Two-electron density-matrix bounds for H₃S⁺ with S–H1 at 2.7 Å, (8e, 7o)

The model geometry is C3v, with these bond lengths in Å: each S–H 1.36. Angle: H1–S–H2 95°. From there S–H1 is set to 2.7 Å, the pieces moving rigidly. H is the Coulomb Hamiltonian of 8 electrons in the 7 natural orbitals of a ¹A′ CASSCF/def2-SVP solution, with 5 inner orbitals (4 a′, 1 a″) kept full. This finite model is defined by its integrals in double precision, and its lower bounds say nothing about the continuum.

Orbitals (Cs labels; main atomic weights):
1 (a′): on S; S 3s 86%, H2/H3 1s 10%
2 (a′): σ(S–H2, S–H3); S 3p 69%, H2/H3 1s 28%
3 (a″): σ(S–H2, S–H3); S 3p 55%, H2/H3 1s 42%
4 (a′): σ(S–H1); S 3p 60%, H1 1s 40%
5 (a′): σ*(S–H1); H1 1s 59%, S 3p 39%
6 (a″): σ*(S–H2, S–H3); H2/H3 1s 52%, S 3p 44%
7 (a′): σ*(S–H2, S–H3); H2/H3 1s 52%, S 3p 25%, non-valence 10%

The determinant Φ with occupations |2222000⟩ lies at −398.6486 hartree. E is H's lowest singlet eigenvalue, in millihartree (mEh) from there, and −E will be called the correlation energy. How closely does each positivity condition bound E, and what does it forbid?

Energy bounds are rounded outwards (lower ones down, upper ones up). The gaps and percentages that follow come from the printed numbers, and are rounded down where marked ≥.

⟨H⟩ is linear in the one- and two-electron density matrices (the moments), so its minimum under conditions that every state obeys is a lower bound, here certified in interval arithmetic. The minimizing moments are called the optimum. With annihilators a, occupations n = a†a and their total N, ⟨B†B⟩ ≥ 0 for any linear combination B of monomials aa (D), a†a† (Q) or a†a (G). For aaa (T1) or a†aa (T2), the three-electron terms cancel in ⟨B†B + BB†⟩ ≥ 0. The moments are spin-invariant, and obey the sum rules ⟨X(N − 8)⟩ = ⟨XS_z⟩ = 0 for X = 1 or a†a. So the 8 electrons form 10 singlet and 18 triplet pairs, and the 6 holes 6 and 9. The 365 distinct moments fill blocks of these sizes.
operators | A′ | A″
D, Q, spin 0 | 18 | 10
D, Q, spin 1 | 11 | 10
G, spin 0 | 29 | 20
G, spin 1 | 29 | 20
T1, spin 1/2 | 60 | 52
T1, spin 3/2 | 15 | 20
T2, spin 1/2 | 185 | 158
T2, spin 3/2 | 75 | 72

H couples Φ by V = 174 mEh to a function with occupations |2220200⟩ that lies Δ = 242 above it, so those two alone reach about Δ/2 − √(V² + Δ²/4) = −91. Full CI (260 ¹A′ functions) gives a state Ψ with the leading weights |2222000⟩ 0.762, |2220200⟩ 0.206, |2112011⟩ 0.0078, |2202020⟩ 0.0046, |1221101⟩ 0.0029, |2022020⟩ 0.0024 and occupations 1.993, 1.977, 1.972, 1.571, 0.429, 0.033, 0.025. Ψ proves E ≤ −131.6026 and is numerically exact, so a lower bound's gap to that is its own slack. Among cheaper upper bounds, CISD (51 functions) gives −122.1, CISDT (134 functions) gives −122.4 and CISDTQ (222 functions) gives −131.486.

In the ladder, Pauli caps each spin orbital at one electron. An eigenvalue is the least value of a condition's mean square over B with coefficients of norm 1, and the last column has those below −10⁻⁵ of the next two conditions, at each optimum.
conditions | E ≥ | gap | gap over −E | seconds | eigenvalues
D | −3522 | 3390.3974 | 2576% | 0.2 | Q −2.7, G −11
D+Pauli | −2163 | 2031.3974 | 1544% | 0.2 | Q −1.0, G −4.5
DQ | −224.2 | 92.5974 | 70% | 0.3 | G −0.54, T1 −0.19
DG | −158.0 | 26.3974 | 20% | 0.3 | Q −0.12, T1 −0.12
DQG | −140.79 | 9.1874 | 7.0% | 0.2 | T1 −0.0085, T2 −0.011
DQG+T1 | −134.78 | 3.1774 | 2.4% | 0.3 | T2 −0.0025
DQG+T2 | −131.7398 | 0.1372 | 0.10% | 1.7 | T1 −0.00004
DQG+T1+T2 | −131.7349 | 0.1323 | 0.10% | 1.9 | –

D alone lets orbital 3 [σ(S–H2, S–H3)] hold 3.55 electrons, and Pauli closes 40% of the D gap.

The D+Pauli optimum violates Q, for example on orbitals 1 [on S], 2, 3 [σ(S–H2, S–H3)] and 6 [σ*(S–H2, S–H3)]. Take B₁ = a†₃↑a†₆↑ and B₂ = a†₁↑a†₂↑.
rounded mean of | Ψ | D+Pauli
B₁†B₁ = (1−n₃↑)(1−n₆↑) = 1 − n₃↑ − n₆↑ + n₃↑n₆↑ | 0.005 | 0.466
B₂†B₂ = (1−n₁↑)(1−n₂↑) = 1 − n₁↑ − n₂↑ + n₁↑n₂↑ | 0.000 | 0.443
B₁†B₂ = a₆↑a₃↑a†₁↑a†₂↑ = a†₁↑a†₂↑a₆↑a₃↑ | 0.000 | −1.176
In the last column the cross term's size exceeds the Cauchy–Schwarz limit √(0.466×0.443) = 0.454. For B = B₁ + B₂, ⟨B†B⟩ = 0.466 + 0.443 − 2×1.176 = −1.443, against 0.005 in Ψ. In all, Q closes 95% of the D+Pauli gap. Imposing this 2×2 block alone gives E ≥ −1994, or 8.7% of the gain from Q. All of Q on these 4 orbitals gives E ≥ −1240, or 48% of that gain.

The DQ optimum violates G, for example on orbitals 2 [σ(S–H2, S–H3)], 4 [σ(S–H1)], 5 [σ*(S–H1)] and 7 [σ*(S–H2, S–H3)]. Take B₁ = a†₅↑a₄↑, B₂ = a†₄↓a₅↓ and B₃ = a†₂↑a₇↑.
rounded mean of | Ψ | DQ
B₁†B₁ = n₄↑(1−n₅↑) = n₄↑ − n₄↑n₅↑ | 0.784 | 0.758
B₂†B₂ = (1−n₄↓)n₅↓ = n₅↓ − n₄↓n₅↓ | 0.213 | 0.215
B₃†B₃ = (1−n₂↑)n₇↑ = n₇↑ − n₂↑n₇↑ | 0.006 | 0.044
B₁†B₂ = a†₄↑a₅↑a†₄↓a₅↓ = a†₄↑a†₄↓a₅↓a₅↑ | −0.407 | −0.391
B₁†B₃ = a†₄↑a₅↑a†₂↑a₇↑ = −a†₂↑a†₄↑a₇↑a₅↑ | 0.001 | 0.166
B₂†B₃ = a†₅↓a₄↓a†₂↑a₇↑ = −a†₂↑a†₅↓a₇↑a₄↓ | 0.000 | 0.035
For B = B₁ + B₂ − B₃, the last column gives ⟨B†B⟩ = 0.758 + 0.215 + 0.044 − 2×0.391 − 2×0.166 − 2×0.035 = −0.167, against 0.187 in Ψ. In all, G closes 90% of the DQ gap. Imposing this 3×3 block alone gives E ≥ −214.4, or 12% of the gain from G. All of G on these 4 orbitals gives E ≥ −198.9, or 30% of that gain.

The DG optimum violates Q, for example on orbitals 2 [σ(S–H2, S–H3)], 4 [σ(S–H1)] and 5 [σ*(S–H1)]. Take B₁ = a†₄↑a†₅↓ and B₂ = a†₂↑a†₂↓.
rounded mean of | Ψ | DG
B₁†B₁ = (1−n₄↑)(1−n₅↓) = 1 − n₄↑ − n₅↓ + n₄↑n₅↓ | 0.001 | 0.001
B₂†B₂ = (1−n₂↑)(1−n₂↓) = 1 − n₂↑ − n₂↓ + n₂↑n₂↓ | 0.006 | −0.004
B₁†B₂ = a₅↓a₄↑a†₂↑a†₂↓ = a†₂↑a†₂↓a₅↓a₄↑ | 0.000 | 0.035
The last column's −0.004 for B₂ is already impossible, and the cross term makes it worse. For B = B₁ − B₂, ⟨B†B⟩ = 0.001 − 0.004 − 2×0.035 = −0.073, against 0.007 in Ψ. In all, Q closes 65% of the DG gap. Imposing this 2×2 block alone gives E ≥ −156.9, or 6.4% of the gain from Q. All of Q on these 3 orbitals gives E ≥ −156.2, or 10% of that gain.

The DQG optimum violates T1, for example on orbitals 1 [on S], 2, 3 [σ(S–H2, S–H3)] and 6, 7 [σ*(S–H2, S–H3)]. Take B₁ = a₆↓a₂↑a₁↑ and B₂ = a₇↓a₃↑a₁↑ (braces are anticommutators).
rounded mean of | Ψ | DQG
{B₁†, B₁} = n₁↑n₂↑n₆↓ + (1−n₁↑)(1−n₂↑)(1−n₆↓) = 1 − n₁↑ − n₂↑ − n₆↓ + n₁↑n₂↑ + n₁↑n₆↓ + n₂↑n₆↓ | 0.0092 | 0.0073
{B₂†, B₂} = n₁↑n₃↑n₇↓ + (1−n₁↑)(1−n₃↑)(1−n₇↓) | 0.0062 | 0.0036
{B₁†, B₂} = [n₁↑ + (1−n₁↑)]a†₂↑a†₆↓a₇↓a₃↑ = a†₂↑a†₆↓a₇↓a₃↑ | −0.0067 | −0.0069
In the last column the cross term's size exceeds the Cauchy–Schwarz limit √(0.0073×0.0036) = 0.0051. For B = B₁ + B₂, ⟨B†B + BB†⟩ = 0.0073 + 0.0036 − 2×0.0069 = −0.0029, against 0.0020 in Ψ. In all, T1 closes 65% of the DQG gap. Imposing this 2×2 block alone gives E ≥ −140.46, or 5.5% of the gain from T1. All of T1 on these 5 orbitals gives E ≥ −137.66, or 52% of that gain.

The DQG optimum violates T2, for example on orbitals 2, 3 [σ(S–H2, S–H3)] and 6, 7 [σ*(S–H2, S–H3)]. Take B₁ = a†₇↓a₆↑a₂↓ and B₂ = a†₆↓a₆↑a₃↓.
rounded mean of | Ψ | DQG
{B₁†, B₁} = n₂↓n₆↑(1−n₇↓) + (1−n₂↓)(1−n₆↑)n₇↓ = n₇↓ + n₂↓n₆↑ − n₂↓n₇↓ − n₆↑n₇↓ | 0.0109 | 0.0098
{B₂†, B₂} = n₃↓n₆↑(1−n₆↓) + (1−n₃↓)(1−n₆↑)n₆↓ | 0.0056 | 0.0024
{B₁†, B₂} = −[n₆↑ + (1−n₆↑)]a†₂↓a†₆↓a₇↓a₃↓ = −a†₂↓a†₆↓a₇↓a₃↓ | 0.0066 | 0.0070
In the last column the cross term's size exceeds the Cauchy–Schwarz limit √(0.0098×0.0024) = 0.0048. For B = B₁ − 2B₂, ⟨B†B + BB†⟩ = 0.0098 + 4×0.0024 − 4×0.0070 = −0.0086, against 0.0069 in Ψ. In all, T2 closes 99% of the DQG gap. Imposing this 2×2 block alone gives E ≥ −140.66, or 1.4% of the gain from T2. All of T2 on these 4 orbitals gives E ≥ −140.11, or 7.5% of that gain.

The DQG+T1 optimum violates T2, for example on orbitals 5 [σ*(S–H1)] and 6, 7 [σ*(S–H2, S–H3)]. Take B₁ = a†₆↓a₆↑a₅↑ and B₂ = a†₇↓a₇↑a₅↑.
rounded mean of | Ψ | DQG+T1
{B₁†, B₁} = n₅↑n₆↑(1−n₆↓) + (1−n₅↑)(1−n₆↑)n₆↓ = n₆↓ + n₅↑n₆↑ − n₅↑n₆↓ − n₆↑n₆↓ | 0.00502 | 0.00400
{B₂†, B₂} = n₅↑n₇↑(1−n₇↓) + (1−n₅↑)(1−n₇↑)n₇↓ | 0.00530 | 0.00396
{B₁†, B₂} = [n₅↑ + (1−n₅↑)]a†₆↑a†₇↓a₇↑a₆↓ = a†₆↑a†₇↓a₇↑a₆↓ | −0.00497 | −0.00425
In the last column the cross term's size exceeds the Cauchy–Schwarz limit √(0.00400×0.00396) = 0.00398. For B = B₁ + B₂, ⟨B†B + BB†⟩ = 0.00400 + 0.00396 − 2×0.00425 = −0.00054, against 0.00038 in Ψ. In all, T2 closes 96% of the DQG+T1 gap. Imposing this 2×2 block alone gives E ≥ −134.72, or 2.0% of the gain from T2. All of T2 on these 3 orbitals gives E ≥ −134.72, or 2.0% of that gain.

The optima's moments, here and above, are uncertified. In this selection, n with no arrow counts both spins, and S is an orbital's spin.
rounded mean of | Ψ | DQG+T1+T2 | DQG+T1 | DQG | DQ
n₁ | 1.993 | 1.993 | 1.991 | 1.983 | 1.951
n₂ | 1.977 | 1.977 | 1.974 | 1.970 | 1.901
n₃ | 1.972 | 1.971 | 1.971 | 1.966 | 1.903
n₄ | 1.571 | 1.571 | 1.572 | 1.577 | 1.570
n₅ | 0.429 | 0.429 | 0.431 | 0.438 | 0.483
n₆ | 0.033 | 0.033 | 0.036 | 0.037 | 0.100
n₇ | 0.025 | 0.025 | 0.027 | 0.029 | 0.091
a†₅↑a†₅↓a₄↓a₄↑ | −0.407 | −0.407 | −0.406 | −0.400 | −0.391
a†₆↑a†₆↓a₃↓a₃↑ | −0.076 | −0.077 | −0.077 | −0.084 | −0.186
a†₆↑a†₆↓a₂↓a₂↑ | −0.055 | −0.055 | −0.055 | −0.055 | −0.100
S₂·S₃ | −0.007 | −0.007 | −0.007 | −0.006 | −0.044

So −131.7349 ≤ E ≤ −131.6026. CISD provably holds at least 122.1/140.79 ≥ 86.7% of the correlation energy by DQG, and 122.1/131.7349 ≥ 92.6% by DQG+T1+T2.